The one-dimensional soft-Coulomb model of H₅²⁺

Three electrons on a continuous line repel by w(r) = 1/√(r² + 1), in atomic units. Fixed nuclei of charges 1, 1, 1, 1 and 1 at x = −8, −4, 0, 4 and 8 attract each with v(x) = −1/√((x + 8)² + 1) − 1/√((x + 4)² + 1) − 1/√(x² + 1) − 1/√((x − 4)² + 1) − 1/√((x − 8)² + 1). E is the lowest doublet, and E′ the lowest quartet. Nuclear repulsion is not included.

Bounds, including those on v, orbital energies and Onsager's cost, are rounded outwards (lower ones down, upper ones up). Gaps come from the printed numbers.

Cutting the line at ±15 with Neumann conditions can only lower E, and v ≥ −0.395 outside. With one, two or three electrons out there, their repulsion dropped and the rest bounded as below, the energy is at least −2.722 − 0.395 = −3.117, −1.483 − 2 × 0.395 = −2.273 or −3 × 0.395 = −1.185. So a lower bound for |x| < 15 holds on the whole line, up to −3.117.

At the nuclei, v(0) = −1/√65 − 1/√17 − 1 − 1/√17 − 1/√65 = −1.733, v(4) = −1/√145 − 1/√65 − 1/√17 − 1 − 1/√17 = −1.692 and v(8) = −1/√257 − 1/√145 − 1/√65 − 1/√17 − 1 = −1.512. Inside the cuts, orbitals 1 to 5 have energies of at least −1.483, −1.409, −1.340, −1.207, −1.180. Dropping w gives E ≥ −2 × 1.483 − 1.409 = −4.375.

Onsager: w is positive definite, so the three electrons with countercharges 0.4, 0.6, 0.6, 0.6 and 0.4 at −8, −4, 0, 4 and 8 have energy ≥ 0, self-terms included. In place of their repulsion, v becomes −0.6/√((x + 8)² + 1) − 0.4/√((x + 4)² + 1) − 0.4/√(x² + 1) − 0.4/√((x − 4)² + 1) − 0.6/√((x − 8)² + 1), at a cost of ½(3 + 0.4² + 0.6² + 0.6² + 0.6² + 0.4²)w(0) + 1.2w(4) + 0.84w(8) + 0.48w(12) + 0.16w(16) ≤ 2.646. The new levels inside the cuts give E ≥ −2 × 0.652 − 0.634 − 2.646 = −4.584, worse than dropping w.

A preliminary trial state gives E ≤ −3.69. Bazley's inequality w ≥ P[P(w + c)⁻¹P]⁻¹P − c holds for any projection P and shift c > 0. If P keeps the orbital products with energy under the cutoff −3.69 + 3c, all others stay at or above −3.69, and a finite matrix gives the bound. Projected singly, the pairs in the orbitals (1,1,2), even or odd under exchange, would trade means for harmonic means:
pair | number | ⟨w⟩ | 1/⟨1/(w + 0.1)⟩ − 0.1
(1,1) even | 1 | 0.469 | 0.352
(1,2) odd | 1.5 | 0.327 − 0.118 ≈ 0.209 | 0.184
(1,2) even | 0.5 | 0.327 + 0.118 ≈ 0.445 | 0.341
First order is about −4.375 + 0.469 + 1.5 × 0.209 + 0.5 × 0.445 ≈ −3.370. The cutoff −3.39 keeps 95 doublets and gives −3.697. The best trial state's main configurations in the first eight orbitals have these uncertified weights.
orbitals | energy | in that matrix's lowest state | in the best trial state
(1,1,2) | −2 × 1.483 − 1.409 = −4.375 | 0.2581 | 0.2552
(1,2,3) | −1.483 − 1.409 − 1.340 = −4.232 | 0.2542 | 0.2533
(1,1,4) | −2 × 1.483 − 1.207 = −4.173 | 0.1299 | 0.1302
(1,3,4) | −1.483 − 1.340 − 1.207 = −4.030 | 0.1138 | 0.1134
(1,2,5) | −1.483 − 1.409 − 1.180 = −4.072 | 0.1005 | 0.1010
(2,3,3) | −1.409 − 2 × 1.340 = −4.089 | 0.0580 | 0.0586
(1,4,5) | −1.483 − 1.207 − 1.180 = −3.870 | 0.0275 | 0.0282
all others | – | 0.0580 | 0.0601

Rayleigh–Ritz with walls at ±15 gives upper bounds, and gaps are relative to w's effect, 0.679.
c | cutoff | Neumann states | lower | upper | gap | time
0.1 | −3.39 | 95 | −3.6965 | −3.6953 | 0.18% | 40 ms
0.3 | −2.79 | 310 | −3.69593 | −3.69572 | 0.031% | 80 ms
0.7 | −1.59 | 1119 | −3.695817 | −3.695778 | 0.0057% | 0.61 s
So −3.695817 ≤ E ≤ −3.695778. The trial state has ⟨Σw⟩ ≈ 0.488 and largest natural occupations 1.429, 0.993, 0.509, 0.047, with 0.469, 0.624, 0.814, 0.624 and 0.469 electrons nearest to x = −8, −4, 0, 4 and 8.

The same method encloses the other state.
state | bound without w (inside the cuts) | main orbitals and weight | lower | upper | minus E
lowest quartet | −4.232 | (1,2,3), 60% | −3.686794 | −3.686768 | [0.008984, 0.009049]

Moving the five nuclei gives:
spacings | nuclear repulsion | that plus E | E′ − E
3, 3, 3, 3 | 4w(3) + 3w(6) + 2w(9) + w(12) = 2.0620 | [−2.22112, −2.22081] | [0.03676, 0.03717]
3.5, 3.5, 3.5, 3.5 | 4w(3.5) + 3w(7) + 2w(10.5) + w(14) = 1.7840 | [−2.17262, −2.17246] | [0.01799, 0.01827]
4, 4, 4, 4 | 4w(4) + 3w(8) + 2w(12) + w(16) = 1.5707159 | [−2.125102, −2.125062] | [0.008984, 0.009049]
4.5, 4.5, 4.5, 4.5 | 4w(4.5) + 3w(9) + 2w(13.5) + w(18) = 1.4022 | [−2.08389, −2.08377] | [0.00444, 0.00460]
5.5, 5.5, 5.5, 5.5 | 4w(5.5) + 3w(11) + 2w(16.5) + w(22) = 1.1535 | [−2.02618, −2.02613] | [0.00108, 0.00117]
The total rises at each step outwards.